Three strictly correlated electrons in a row of two model atoms

On a continuous line, the density ρ is a sum of normalized peaks, with weights 1 for exp(−3|x|) and 2 for exp(−|x − 2|). Pairs at distance d repel with w = exp(−d/2). V is the least mean repulsion of any plan, a joint distribution of the three positions with density ρ.

Bounds on the repulsion are rounded outwards (lower ones down, upper ones up), but the terms of a sum to the nearest. Gaps come from the printed numbers.

Let N(x) be the mean number to the left of x. For falling, convex w, Seidl's plan is optimal (Colombo, De Pascale and Di Marino): draw t uniformly from (0, 1), and put the electrons where N(x) = t, t + 1 and t + 2. It keeps the count in every interval as steady as whole numbers allow. Here the electrons' territories meet at x = 0.33 and 2.00.

To bound its energy, cut t into K equal slices. Since w is convex, a pair's mean repulsion in a slice is at least w at its mean distance (Jensen), and at most the chord of w there, drawn across all distances that the positions' ranges allow (w at the least, if they are unbounded). For K = 5, with the chords from unrounded positions:
t | ranges of the positions | mean positions | repulsion ≥ | ≤
0 to 0.2 | −∞ to −0.49, 0.33 to 0.68, 2.00 to 2.22 | −1.096, 0.487, 2.108 | 0.4532 + 0.2015 + 0.4446 ≥ 1.099 | 1.404
0.2 to 0.4 | −0.49 to −0.18, 0.68 to 1.13, 2.22 to 2.51 | −0.315, 0.901, 2.361 | 0.5444 + 0.2624 + 0.4819 ≥ 1.288 | 1.310
0.4 to 0.6 | −0.18 to −0.02, 1.13 to 1.50, 2.51 to 2.92 | −0.097, 1.321, 2.700 | 0.4921 + 0.2470 + 0.5018 ≥ 1.240 | 1.258
0.6 to 0.8 | −0.02 to 0.12, 1.50 to 1.78, 2.92 to 3.61 | 0.04, 1.65, 3.22 | 0.4471 + 0.2039 + 0.4561 ≥ 1.107 | 1.128
0.8 to 1 | 0.12 to 0.33, 1.78 to 2.00, 3.61 to ∞ | 0.21, 1.89, 4.61 | 0.4317 + 0.1108 + 0.2567 ≥ 0.799 | 1.076

Averaging over the slices, with the last upper bound standing for V in gap/V:
K | V ≥ | V ≤ | gap/V | time
1 | 1.08 | 2.44 | 121% | 0.01 s
2 | 1.09 | 1.58 | 44% | <0.01 s
5 | 1.1066 | 1.2352 | 11% | 0.02 s
20 | 1.1172 | 1.1371 | 1.8% | 0.05 s
100 | 1.11975 | 1.12182 | 0.18% | 0.2 s
500 | 1.120050 | 1.120241 | 0.017% | 1 s

The dual certificate is the Kantorovich potential u, whose slope at x is the leftward force from the other electrons when one is at x. With u(−∞) = 0, uncertified and from unrounded positions:
x | ρ | N(x) | the others | u′ | u
−2.5 | 0.012 | 0.011 | 0.3, 2.0 | 0.17 | 0.35
−2 | 0.022 | 0.020 | 0.4, 2.0 | 0.22 | 0.45
−1.5 | 0.047 | 0.036 | 0.4, 2.0 | 0.28 | 0.57
−1 | 0.12 | 0.075 | 0.4, 2.1 | 0.35 | 0.73
−0.5 | 0.42 | 0.194 | 0.7, 2.2 | 0.41 | 0.92
0 | 1.6 | 0.635 | 1.6, 3.0 | 0.34 | 1.12
0.5 | 0.56 | 1.112 | −0.8, 2.1 | −0.04 | 1.21
1 | 0.44 | 1.343 | −0.2, 2.4 | −0.02 | 1.19
1.5 | 0.62 | 1.601 | 0.0, 2.9 | 0.01 | 1.19
2 | 1.0 | 1.999 | 0.3, 8.7 | −0.20 | 1.18
2.5 | 0.61 | 2.393 | −0.2, 1.1 | −0.38 | 1.00
3 | 0.37 | 2.632 | 0.0, 1.5 | −0.35 | 0.81
3.5 | 0.22 | 2.777 | 0.1, 1.8 | −0.30 | 0.65
4 | 0.14 | 2.865 | 0.2, 1.9 | −0.25 | 0.51
4.5 | 0.082 | 2.918 | 0.2, 1.9 | −0.20 | 0.40
5 | 0.050 | 2.950 | 0.3, 2.0 | −0.16 | 0.32
5.5 | 0.030 | 2.970 | 0.3, 2.0 | −0.12 | 0.25
6 | 0.018 | 2.982 | 0.3, 2.0 | −0.10 | 0.19
6.5 | 0.011 | 2.989 | 0.3, 2.0 | −0.08 | 0.15

Moving the peaks, with their shapes fixed (K = 200):
centres | V ≥ | V ≤
0, 1 | 1.41022 | 1.41091
0, 1.5 | 1.26516 | 1.26587
0, 3 | 0.87268 | 0.87350
0, 4 | 0.69726 | 0.69798